The transverse-field Ising model on a triangulated polyhedron with 14 vertices, at Γ = 1.5

With Pauli matrices on 14 sites, H = C − Γ Σ Xᵢ and C = Σ J ZᵢZⱼ over 36 bonds:
J = 2 on 2–4, 2–6, 4–7, 10–11, 10–14, 11–13
J = 1 on 1–2, 1–4, 1–6, 2–3, 3–4, 3–7, 5–8, 5–14, 6–7, 6–14, 7–8, 7–13, 7–14, 9–10, 9–11, 9–13, 10–12, 11–12, 12–14, 13–14
J = −1 on 1–5, 3–6, 4–5, 4–8, 5–6, 5–10, 8–9, 8–10, 8–13, 12–13
Bound the lowest energy E₀.

Bounds are rounded outwards (lower ones down, upper ones up), and the values g(b) are rounded down before they are summed. Errors come from the printed bounds.

C is least, −26, in 8 configurations, such as {3,4,5,6,8,10,12,13} down, which frustrates 1–2, 1–5, 3–4, 5–8, 7–14, 8–9, 9–11, 10–12. So −26 − 14×1.5 = −47 ≤ E₀ ≤ −26. Give each site half of its bonds' energy, of size at most ½Σ|J|. Xᵢ anticommutes with that, so E₀ ≥ −4×√(1.5² + 2²) − 4×√(1.5² + 3²) − 4×√(1.5² + 3.5²) − 2×√(1.5² + 4²) ≥ −47.192. That ignores frustration. Sharing out only 0.4C, and bounding the rest by C's minimum, E₀ ≥ −0.6×26 − 4×√(1.5² + 0.8²) − 4×√(1.5² + 1.2²) − 4×√(1.5² + 1.4²) − 2×√(1.5² + 1.6²) ≥ −42.678.

No off-diagonal element is positive, so E₀ ≥ min Hψ/ψ over configurations, for any ψ > 0 (Barta). Take ψ = r^(C/2) with r = 0.794. If flipping site i raises C by 2bᵢ, then Hψ/ψ = Σ g(bᵢ) with g(b) = −b/2 − 1.5×0.794ᵇ, which is at least −4.237 at b = 8, −3.799 at 7, −3.376 at 6, −2.974 at 5, −2.597 at 4, −2.251 at 3, −1.946 at 2, −1.691 at 1, −1.5 at 0, −1.39 at −1, −1.38 at −2, −1.497 at −3, −1.775 at −4, −2.254 at −5, −2.987 at −6, −4.04 at −7, −5.496 at −8. The worst configuration at 7 of the 28 values of C:
C | configurations | down spins of the worst | Hψ/ψ
−26 | 8 | {3,4,5,6,8,10,12,13} | 2g(7) + 2g(6) + 2g(5) + 2g(4) + 4g(2) + 2g(0) ≥ −36.276
−22 | 26 | {3,4,5,6,8,10,13} | g(8) + g(7) + g(6) + 2g(5) + g(4) + g(3) + 4g(2) + 2g(0) + g(−2) ≥ −34.372
−20 | 4 | {1,2,5,7,10,11} | g(7) + 3g(4) + 2g(3) + 7g(2) + g(1) ≥ −31.405
−6 | 1190 | {3,4,5,6,8,13} | g(7) + g(6) + 2g(5) + g(4) + g(2) + 3g(0) + g(−1) + 2g(−2) + g(−4) + g(−8) ≥ −33.587
4 | 1432 | {3,4,5,6,8} | g(7) + g(6) + g(4) + g(3) + g(2) + 2g(0) + 2g(−2) + g(−3) + g(−4) + g(−5) + g(−6) + g(−8) ≥ −33.738
12 | 412 | {2,5,7,8} | g(6) + g(5) + g(2) + g(1) + g(0) + 2g(−2) + 2g(−3) + 2g(−4) + 2g(−6) + g(−8) ≥ −32.261
34 | 2 | {5,8} | 2g(−2) + 4g(−4) + 4g(−5) + 2g(−6) + 2g(−8) ≥ −35.842
The other 21 values of C give at least −33.716, so Barta's bound is E₀ ≥ −36.276.

The eigenvector certifies −32.63623 ≤ E₀ ≤ −32.63622. It has mean X ≈ 0.48, and weight ≈ 0.56 on the 8 minima of C. Optimized Barta and Rayleigh bounds, with sizes counted after symmetry, and errors from that upper end relative to the 6.63622 that it gains below −26:
  log ψ ∝ C (1 parameter): −36.244 (54%) and −31.495 (17%)
  a weight per bond (19 parameters, 0.2 s): −33.713 (16%) and −32.148 (7.4%)
  + ZᵢZⱼ at distance 2 (39 parameters, 0.6 s): −33.115 (7.2%) and −32.488 (2.2%)
  + all ZᵢZⱼ (49 parameters, 0.2 s): −33.049 (6.2%) and −32.524 (1.7%)
  + any function of each bᵢ (76 parameters, 2 s): −32.754 (1.8%) and −32.601 (0.53%)
Minimizing ⟨H⟩ subject only to ⟨O†O⟩ ≥ 0 needs no enumeration. It gives −33.310 (10%; 154 moments) with O spanned by 1 and single Paulis and −33.310 (10%; 588 moments, 0.1 s) with bond ZZ too.

The two simple lower bounds at other fields, each retuned, with wC shared out among the sites and the rest bounded by C's minimum:
Γ | w | anticommutation ≥ | r | Barta ≥ | E₀ ≤
0.25 | 0.05 | −28.81 | 0.603 | −27.01 | −26.60
1 | 0.25 | −37.12 | 0.747 | −31.93 | −29.63
3 | 0.75 | −59.35 | 0.868 | −52.20 | −46.79
10 | 1 | −146.48 | 0.9528 | −143.73 | −141.32